A waveguide of width 3 with two bulges

x | 0 | 2 | 4 | 6 | 9 | 15 | 19 | 25 | 31 | 34 | 38
ceiling | 3 | 0 | 2 | 0 | −3 | −3 | 0 | −4 | −3 | −4 | −6
floor | 0 | −2 | −1 | −2 | −4 | −6 | −6 | −7 | −9 | −10 | −9

Two hard walls run straight between these heights, and level beyond them. Bound the eigenvalues λₙ of −∇² below the continuum.

Bounds are rounded outwards (lower ones down, upper ones up), and all levels with the potential V are rounded down. Gaps and percentages come from the printed numbers.

The continuum's edge is π²/9 = 1.096623. A cross-section of width w costs at least V = π²/w², so the lowest level of −f″ + Vf is a lower bound. Trial states f(x) times the local transverse ground state instead see W = V + (π²(a² + ab + b²)/3 + (a − b)²/4)/w², where a and b are the floor's and ceiling's slopes. So every level of −f″ + Wf is an upper bound (Born–Huang).

x | w | a, b | Ww²
0 to 2 | 3 to 2 | −1, −3/2 | 31π²/12 + 1/16 = 25.56
2 to 4 | 2 to 3 | 1/2, 1 | 19π²/12 + 1/16 = 15.69
4 to 6 | 3 to 2 | −1/2, −1 | 19π²/12 + 1/16 = 15.69
6 to 9 | 2 to 1 | −2/3, −1 | 46π²/27 + 1/36 = 16.84
9 to 15 | 1 to 3 | −1/3, 0 | 28π²/27 + 1/36 = 10.26
15 to 19 | 3 to 6 | 0, 3/4 | 19π²/16 + 9/64 = 11.86
19 to 25 | 6 to 3 | −1/6, −2/3 | 43π²/36 + 1/16 = 11.85
25 to 31 | 3 to 6 | −1/3, 1/6 | 37π²/36 + 1/16 = 10.21
31 to 34 | 6 | −1/3, −1/3 | 10π²/9 = 10.97
34 to 38 | 6 to 3 | 1/4, −1/2 | 17π²/16 + 9/64 = 10.63

At the energy edge − κ², the solution that decays on the left starts with f′/f = κ. By Sturm, a level lies lower exactly if f has a node or ends with f′/f < −κ. In unit steps, integrate with each step's least V at κ = 0.86, and with its largest W at κ = 0.81. The integration carries unrounded values.

to x | w there | least V | f′/f | largest W | f′/f
1 | 5/2 | 1.097 | 0.860 | 4.089 | 1.877
2 | 2 | 1.579 | 1.076 | 6.390 | 2.434
3 | 5/2 | 1.579 | 1.102 | 3.922 | 1.878
4 | 3 | 1.097 | 0.899 | 2.510 | 1.460
5 | 5/2 | 1.097 | 0.867 | 2.510 | 1.440
6 | 2 | 1.579 | 1.077 | 3.922 | 1.854
7 | 5/3 | 2.467 | 1.429 | 6.063 | 2.366
8 | 4/3 | 3.553 | 1.777 | 9.474 | 3.004
9 | 1 | 5.552 | 2.273 | 16.843 | 4.0
10 | 4/3 | 5.552 | 2.279 | 10.263 | 3.136
11 | 5/3 | 3.553 | 1.800 | 5.773 | 2.316
12 | 2 | 2.467 | 1.470 | 3.695 | 1.816
13 | 7/3 | 1.813 | 1.228 | 2.566 | 1.475
14 | 8/3 | 1.388 | 1.041 | 1.885 | 1.224
15 | 3 | 1.097 | 0.890 | 1.443 | 1.029
16 | 15/4 | 0.702 | 0.667 | 1.318 | 0.950
17 | 9/2 | 0.487 | 0.483 | 0.843 | 0.710
18 | 21/4 | 0.358 | 0.326 | 0.586 | 0.506
19 | 6 | 0.274 | 0.181 | 0.430 | 0.329
20 | 11/2 | 0.274 | 0.080 | 0.392 | 0.209
21 | 5 | 0.326 | 0.046 | 0.474 | 0.201
22 | 9/2 | 0.395 | 0.079 | 0.585 | 0.284
23 | 4 | 0.487 | 0.190 | 0.741 | 0.443
24 | 7/2 | 0.617 | 0.365 | 0.967 | 0.648
25 | 3 | 0.806 | 0.574 | 1.317 | 0.885
26 | 7/2 | 0.806 | 0.643 | 1.134 | 0.842
27 | 4 | 0.617 | 0.554 | 0.833 | 0.681
28 | 9/2 | 0.487 | 0.444 | 0.638 | 0.529
29 | 5 | 0.395 | 0.334 | 0.504 | 0.389
30 | 11/2 | 0.326 | 0.227 | 0.408 | 0.256
31 | 6 | 0.274 | 0.115 | 0.337 | 0.118
32 | 6 | 0.274 | 0.026 | 0.305 | −0.022
33 | 6 | 0.274 | −0.057 | 0.305 | −0.168
34 | 6 | 0.274 | −0.151 | 0.305 | −0.377
35 | 21/4 | 0.274 | −0.280 | 0.386 | −0.703
36 | 9/2 | 0.358 | −0.388 | 0.525 | −1.963
37 | 15/4 | 0.487 | −0.419 | 0.756 | node
38 | 3 | 0.702 | −0.175 | 1.181 | –

The first ends above −0.86 with no node, so no level is below 0.3570. The second has a node, so λ₁ ≤ 0.4406. These and finer steps give these levels, where with V only the first is a bound:

step | levels with V | with W
1 | 0.3608, 0.4325, 0.5735, 0.7276, 0.8379, 1.0240 | 0.4282, 0.6155, 0.7041, 0.9816, 1.0374
1/4 | 0.3739, 0.4623, 0.6081, 0.7823, 0.8831, 1.0815 | 0.4092, 0.5649, 0.6587, 0.9115, 0.9687
1/32 | 0.3782, 0.4723, 0.6190, 0.7996, 0.8975, 1.09541 | 0.4043, 0.5522, 0.6468, 0.8921, 0.9513

Cutting off a lead 1.5 widths down with a Robin wall of coefficient κ leaves a tail that costs at least its threshold minus κ². So λₙ is at least the smaller of that and the cut region's n-th level, which finite elements bound by Lehmann–Goerisch. The same functions, with tails that decay at the rate κ, give upper bounds. Binding is the edge minus the upper bound.

n | κ | lower | upper | binding/edge | gap/binding
1 | 0.8346 | 0.399912 | 0.399913 | 63.5% | 0.00014%
2 | 0.7561 | 0.524671 | 0.524672 | 52.2% | 0.00017%
3 | 0.6807 | 0.633148 | 0.633149 | 42.3% | 0.00022%
4 | 0.4826 | 0.863587 | 0.863593 | 21.2% | 0.0026%
5 | 0.4172 | 0.922457 | 0.922458 | 15.9% | 0.00057%

Neumann cuts at x = 0 and 38 leave level 6 at or above 1.117, so exactly five levels lie below the edge. Of the binding energies of the first five, in steps of 1/32, V gives 103%, 109%, 103%, 127% and 114%, and W gives 99%, 95%, 97%, 88% and 83%. The stepped V also has one spurious level.